A sum of squares for the cluster model in a field on a graph of five sites and seven bonds

Each site has a spin ½ with Pauli matrices X, Y, Z, and a string is a product of these. Enclose the lowest eigenvalue E₀ of
  (a) H = −X₁Z₂Z₃ − Z₁X₂Z₃Z₄Z₅ − Z₁Z₂X₃Z₄Z₅ − Z₂Z₃X₄ − Z₂Z₃X₅ − Y₁ − Y₂ − Y₃ − Y₄ − Y₅
  (b) H = −2X₁Z₂Z₃ − 2Z₁X₂Z₃Z₄Z₅ − 2Z₁Z₂X₃Z₄Z₅ − 2Z₂Z₃X₄ − 2Z₂Z₃X₅ − Y₁ − 2Y₂ − 2Y₃ − Y₄ − Y₅

Bounds are rounded outwards (lower ones down, upper ones up). Unless stated otherwise, percentages come from the rounded numbers as printed.

(a) Giving each term its own lowest eigenvalue, E₀ ≥ −10. The aim is to write the energy as a constant plus squares A†A, whose means cannot be negative. H is unchanged by the site permutations (1 4 5), (1 4) and (2 3). Average the ground state over the group that these generate, and write ≃ between operators that then have equal means. Then H ≃ −3X₁Z₂Z₃ − 2Z₁Z₂X₃Z₄Z₅ − 3Y₁ − 2Y₂. In A†A, two strings with real coefficients leave a cross term only if they commute, and a relative factor i reverses that. Take
  A₁ = 10 − 6Z₁X₂Z₃Z₄Z₅ − 4Z₂Z₃X₄ − 3Y₂ − 4Y₄ − 2iZ₁X₂Z₃Z₄X₅ − 2iX₁X₂Z₃Z₄Z₅
    A₁†A₁ = 185 − 120Z₁X₂Z₃Z₄Z₅ − 80Z₂Z₃X₄ − 60Y₂ − 80Y₄ + 48Z₁Y₂Y₄Z₅ − 24Y₅ − 24Y₁ + 24Y₂Y₄ + 12Z₁Z₂Z₃Z₄X₅ + 12X₁Z₂Z₃Z₄Z₅ − 16Z₁X₂Z₃X₄X₅ − 16X₁X₂Z₃X₄Z₅ + 8Y₁Y₅ ≃ 185 − 120Z₁Z₂X₃Z₄Z₅ − 80X₁Z₂Z₃ − 60Y₂ − 128Y₁ + 48Y₁Y₂Z₄Z₅ + 24Y₁Y₂ + 24Z₁Z₂Z₃Z₄X₅ − 32Z₁Z₂X₃X₄X₅ + 8Y₁Y₄
  A₂ = 5 − 4Y₂ − 3Y₄ + 5iX₁X₂Z₃ + 4iZ₁Z₂Z₃ − 4iZ₂Z₃Z₄ − iZ₁X₂Z₃X₄Z₅ + 3iX₁X₂Z₃Z₄Z₅
    A₂†A₂ = 117 − 40Y₂ − 30Y₄ + 24Y₂Y₄ − 40X₁Z₂Z₃ + 32Z₁X₂Z₃ − 32X₂Z₃Z₄ + 8Z₁Z₂Z₃X₄Z₅ − 24X₁Z₂Z₃Z₄Z₅ − 24Z₂Z₃X₄ + 6Z₁X₂Z₃Z₄Z₅ + 18X₁X₂Z₃X₄Z₅ − 40Y₁Y₂ + 30Z₄Z₅ − 32Z₁Z₄ − 24Y₁Y₂Z₄Z₅ − 8Z₁Y₂Y₄Z₅ − 6Y₁Y₄ ≃ 117 − 40Y₂ − 30Y₁ − 16Y₁Y₂ − 64X₁Z₂Z₃ − 16Z₁Z₂Z₃Z₄X₅ + 6Z₁Z₂X₃Z₄Z₅ + 18Z₁Z₂X₃X₄X₅ − 2Z₁Z₄ − 32Y₁Y₂Z₄Z₅ − 6Y₁Y₄
Let W = 2A₁†A₁ + 3A₂†A₂, and compare it with the energy term by term:
operator | coefficient in W | in 120H
X₁Z₂Z₃ | 2·(−80) + 3·(−64) = −352 | −360
Z₁Z₂X₃Z₄Z₅ | 2·(−120) + 3·6 = −222 | −240
Y₁ | 2·(−128) + 3·(−30) = −346 | −360
Y₂ | 2·(−60) + 3·(−40) = −240 | −240
Y₁Y₂Z₄Z₅ | 2·48 + 3·(−32) = 0 | 0
Y₁Y₂ | 2·24 + 3·(−16) = 0 | 0
Z₁Z₂Z₃Z₄X₅ | 2·24 + 3·(−16) = 0 | 0
Z₁Z₂X₃X₄X₅ | 2·(−32) + 3·18 = −10 | 0
Y₁Y₄ | 2·8 + 3·(−6) = −2 | 0
Z₁Z₄ | 3·(−2) = −6 | 0
1 | 2·185 + 3·117 = 721 | 0
So 120H ≃ W − 721 − 8X₁Z₂Z₃ − 18Z₁Z₂X₃Z₄Z₅ − 14Y₁ + 10Z₁Z₂X₃X₄X₅ + 2Y₁Y₄ + 6Z₁Z₄. As ⟨W⟩ ≥ 0 and no string's mean exceeds 1 in size, E₀ ≥ (−721 − 8 − 18 − 14 − 10 − 2 − 6)/120 = −779/120 ≥ −6.4917.

For an upper bound, start from the state with X₁Z₂Z₃ = Z₂Z₃X₄ = Z₂Z₃X₅ = Z₁Z₂X₃Z₄Z₅ = Z₁X₂Z₃Z₄Z₅ = 1. With c = cos θ and s = sin θ, U = exp(iθG/2) has U†PU = cP + i·sPG if P anticommutes with G. Apply U in turn for
  G = Z₂X₃X₅, c₁ = 12/13, s₁ = 5/13
  G = Z₂Z₃Z₅, c₂ = 24/25, s₂ = −7/25
  G = X₁Z₂X₃Z₄Z₅, c₃ = 24/25, s₃ = 7/25
  G = Z₁Z₂X₃X₄Z₅, c₄ = 24/25, s₄ = 7/25
Only products of the fixed strings have nonzero means in the starting state, so ⟨X₁Z₂Z₃⟩ = c₁c₃ = 288/325, ⟨Z₁X₂Z₃Z₄Z₅⟩ = ⟨Z₁Z₂X₃Z₄Z₅⟩ = c₁c₂c₃c₄ + s₁s₂s₃s₄ = 164173/203125, ⟨Z₂Z₃X₄⟩ = c₁c₄ = 288/325, ⟨Z₂Z₃X₅⟩ = c₁c₂ = 288/325, ⟨Y₁⟩ = c₁c₂s₃c₄ − s₁s₂c₃s₄ = 54264/203125, ⟨Y₂⟩ = ⟨Y₃⟩ = s₁c₂c₃c₄ − c₁s₂s₃s₄ = 73236/203125, ⟨Y₄⟩ = −s₁s₂s₃c₄ + c₁c₂c₃s₄ = 54264/203125, ⟨Y₅⟩ = −c₁s₂c₃c₄ + s₁c₂s₃s₄ = 54264/203125. This gives ⟨H⟩ = −288/325 − 164173/203125 − 164173/203125 − 288/325 − 288/325 − 54264/203125 − 73236/203125 − 73236/203125 − 54264/203125 − 54264/203125 ≤ −5.7974.

Hence −6.4917 ≤ E₀ ≤ −5.7974, a gap of 12% of the trial energy's depth below the spectrum's mean (at 0). Numerically (uncertified) E₀ ≈ −5.8310, so the lower bound has 95% of the slack. Of the unrounded lower bound's slack in the ground state, in shares rounded to add up, the squares in turn hold 17%, 39%, and the leftover terms 44%, on average over the degenerate ground states.

(b) Term by term, E₀ ≥ −17. Average as before. Then H ≃ −6X₁Z₂Z₃ − 4Z₁Z₂X₃Z₄Z₅ − 3Y₁ − 4Y₂. Take
  A₁ = 3 − 8Z₂Z₃X₅ + Y₄ − 3iX₂Z₃X₅ + 3X₄X₅
    A₁†A₁ = 92 − 48Z₂Z₃X₅ + 6Y₄ + 18X₄X₅ − 16Z₂Z₃Y₄X₅ − 48Y₂ − 48Z₂Z₃X₄ ≃ 92 − 96X₁Z₂Z₃ + 6Y₁ + 18X₁X₄ − 16Y₁Z₂Z₃X₄ − 48Y₂
  A₂ = 9 − 3X₁Z₂Z₃ − 3Z₁X₂Z₃Z₄Z₅ − 2Z₁Z₂X₃Z₄Z₅ − 2Y₁ − 3Y₃ − Y₄ − Y₅
    A₂² = 118 − 54X₁Z₂Z₃ − 54Z₁X₂Z₃Z₄Z₅ − 36Z₁Z₂X₃Z₄Z₅ − 36Y₁ − 54Y₃ − 18Y₄ − 18Y₅ + 18Y₁Y₂Z₄Z₅ + 12Y₁Y₃Z₄Z₅ + 6X₁Z₂Z₃Y₄ + 6X₁Z₂Z₃Y₅ + 12Y₂Y₃ + 12Y₁Y₃ + 4Y₁Y₄ + 4Y₁Y₅ + 6Y₃Y₄ + 6Y₃Y₅ + 2Y₄Y₅ ≃ 118 − 54X₁Z₂Z₃ − 90Z₁Z₂X₃Z₄Z₅ − 72Y₁ − 54Y₂ + 30Y₁Y₂Z₄Z₅ + 12Y₁Z₂Z₃X₄ + 12Y₂Y₃ + 24Y₁Y₂ + 10Y₁Y₄
  A₃ = 4Z₂X₃X₄ + 6Z₂Z₃Z₄ − 4Z₂X₃X₅ − 6Z₂Z₃Z₅ − 5Z₁Z₂X₃Z₄X₅ + 4Z₁Z₂X₃X₄Z₅
    A₃² = 145 − 48Y₃Y₄ − 32X₄X₅ + 32Z₁Z₅ − 72Z₄Z₅ − 48Z₁Y₃Y₄Z₅ − 48Y₃Y₅ + 40Z₁Z₄ − 60Z₁Y₃Z₄Y₅ − 40Y₄Y₅ ≃ 145 − 96Y₁Y₂ − 32X₁X₄ − 108Y₁Y₂Z₄Z₅ − 40Y₁Y₄
Let W = 3A₁†A₁ + 4A₂² + A₃²:
operator | in W | in 90H
X₁Z₂Z₃ | 3·(−96) + 4·(−54) = −504 | −540
Z₁Z₂X₃Z₄Z₅ | 4·(−90) = −360 | −360
Y₁ | 3·6 + 4·(−72) = −270 | −270
Y₂ | 3·(−48) + 4·(−54) = −360 | −360
X₁X₄ | 3·18 − 32 = 22 | 0
Y₁Z₂Z₃X₄ | 3·(−16) + 4·12 = 0 | 0
Y₁Y₂Z₄Z₅ | 4·30 − 108 = 12 | 0
Y₂Y₃ | 4·12 = 48 | 0
Y₁Y₂ | 4·24 − 96 = 0 | 0
Y₁Y₄ | 4·10 − 40 = 0 | 0
1 | 3·92 + 4·118 + 145 = 893 | 0
So 90H ≃ W − 893 − 36X₁Z₂Z₃ − 22X₁X₄ − 12Y₁Y₂Z₄Z₅ − 48Y₂Y₃. Thus E₀ ≥ (−893 − 36 − 22 − 12 − 48)/90 = −337/30 ≥ −11.2334.

For an upper bound, start from the state with X₁Z₂Z₃ = Z₂Z₃X₄ = Z₂Z₃X₅ = Z₁Z₂X₃Z₄Z₅ = Z₁X₂Z₃Z₄Z₅ = 1. Apply U for
  G = Z₂X₃X₅, c₁ = 12/13, s₁ = 5/13
Then ⟨X₁Z₂Z₃⟩ = ⟨Z₁X₂Z₃Z₄Z₅⟩ = ⟨Z₁Z₂X₃Z₄Z₅⟩ = ⟨Z₂Z₃X₄⟩ = ⟨Z₂Z₃X₅⟩ = c₁ = 12/13, ⟨Y₁⟩ = ⟨Y₄⟩ = ⟨Y₅⟩ = 0, ⟨Y₂⟩ = ⟨Y₃⟩ = s₁ = 5/13. This gives ⟨H⟩ = −2·(12/13) − 2·(12/13) − 2·(12/13) − 2·(12/13) − 2·(12/13) − 2·(5/13) − 2·(5/13) = −140/13 ≤ −10.7692.

Hence −11.2334 ≤ E₀ ≤ −10.7692, a gap of 4.3% of the trial energy's depth below the spectrum's mean (at 0). Numerically E₀ ≈ −11.0322, so the upper bound has 57% of the slack. The squares hold 38%, 14%, 24%, and the leftover terms 24%.